Free energy of the spin-½ transverse-field Ising antiferromagnet on the kagome lattice with two types of bond at T = 2

The infinite kagome lattice has sites A, B and C in each cell (x,y). With a bare letter meaning cell 0, the bonds of type 1 are the translates of A–B, A–B(−1,0), A–C, A–C(0,−1) and B–C; those of type 2 are the translates of B–C(1,−1). Each site has Pauli matrices X, Y, Z, and H is the sum of XᵢXⱼ over bonds of type 1, (1/2) XᵢXⱼ over bonds of type 2 and −2 Zᵢ over sites. Bound f = −T ln tr e^(−H/T) per site.

Bounds are rounded outwards (lower ones down, upper ones up). Gaps and their scale Δ come from the printed numbers, and Δ is rounded up.

Cover the lattice with copies of a tile of N sites. The product of their Gibbs states gives Nf ≤ −T ln tr e^(−H_tile/T) + ⟨cut bonds⟩ (Gibbs–Bogoliubov). For a lower bound, put bonds related by H's symmetries in one class, and divide each coupling in the tile by the share of its class that the tiles keep. H is then the mean of that tiling's symmetric images, and as f is concave in H, Nf is at least the scaled tile's free energy.

The tile 1 = A, 2 = B, 3 = C has these levels.
even number of ↓: on ↑↑↑, ↑↓↓, ↓↑↓, ↓↓↑, [−6, 1, 1, 1; 1, 2, 1, 1; 1, 1, 2, 1; 1, 1, 1, 2] gives −1 − 2√7, 1 (×2), −1 + 2√7
odd number of ↓: on ↑↑↓, ↑↓↑, ↓↑↑, ↓↓↓, [−2, 1, 1, 1; 1, −2, 1, 1; 1, 1, −2, 1; 1, 1, 1, 6] gives −3 (×2), 3 − 2√3, 3 + 2√3
The trace is e^(3.14575) + 2e^(3/2) + e^(0.2321) + 2e^(−1/2) + e^(−2.146) + e^(−3.23) ≈ 34.831, and the cut bonds average zero, so f ≤ −2.3670. It lacks a class of bond, and so gives no lower bound.

These are the bounds from the tiles found to keep the most squared coupling, with times that leave out that search.
N | bonds kept | f ≥ | f ≤ | time
3 | 3 of 6 | – | −2.3670 | <0.01 s
6 | 7 of 12 | – | −2.3920 | <0.01 s
9 | 12 of 18 | −2.5520 | −2.4100 | 0.1 s

Now order the sites by y, then x, then letter. Give each a shield, a few earlier sites, and let h be its bonds to earlier sites plus its field. By strong subadditivity, f is at least the mean over sites of ⟨h⟩ − T[S(site and shield) − S(shield)]. Each term alone is at least −T ln λmax(R), where R is e^(−h/T) traced over the site.
A has the earlier neighbours B(−1,0), C(0,−1), and R has eigenvalues 3.086 (×2), 4.356 (×2). Its shield then grows by C(1,−1), C(−1,0).
B has the earlier neighbours A, C(1,−1), and R has eigenvalues 3.160 (×2), 3.777 (×2). Its shield then grows by C(2,−1), C(−1,0).
C has the earlier neighbours B, A, and R has eigenvalues 3.086 (×2), 4.356 (×2). Its shield then grows by C(−1,0), C(−2,0).
So −(2/3) ln(4.356 × 3.777 × 4.356) gives f ≥ −2.85. The Markov entropy decomposition instead minimizes that mean over density matrices that agree wherever their images under H's symmetries overlap, with shields grown to k sites. Its gap to the best tiling's f ≤ −2.4100 is given relative to Δ = 1.08, the most that the best lower bound lets f lie below −T ln 2.
k | unknown averages | f ≥ | gap/Δ | time
2 | 34 | −2.4692 | 5.5% | 0.1 s
3 | 168 | −2.4654 | 5.1% | 0.2 s
4 | 733 | −2.4653 | 5.1% | 2 s

These are some uncertified averages in the density matrices that attain those bounds, with a dash where none of them holds the sites.
average | k = 2 | k = 3 | k = 4
⟨XX⟩ on A, B | −0.209 | −0.206 | −0.206
⟨XX⟩ on A, B(−1,0) | −0.216 | −0.253 | −0.253
⟨XX⟩ on B, C | −0.198 | −0.200 | −0.199
⟨XX⟩ on B, C(1,−1) | −0.164 | −0.052 | −0.051
⟨Z⟩ on A | 0.681 | 0.679 | 0.679
⟨Z⟩ on B | 0.694 | 0.698 | 0.698
⟨XX⟩ on A, C(1,−1) | 0.524 | 0.029 | 0.024
⟨XX⟩ on B(−1,0), C(1,−1) | – | −0.035 | −0.037
⟨XX⟩ on C(0,−1), C(1,−1) | – | −0.028 | −0.010

For comparison, the high-temperature series −T ln 2 − (23/8)T⁻¹ + (1/2)T⁻² + (731/192)T⁻³ is no bound. It is set beside the bounds on f here.
T | k = 3 ≥ | tiles ≤ | series
8 | −5.891 | −5.863 | −5.889
4 | −3.417 | −3.372 | −3.401
2 | −2.466 | −2.410 | −2.223
1 | −2.229 | −2.165 | 0.739
1/2 | −2.218 | −2.135 | 26.362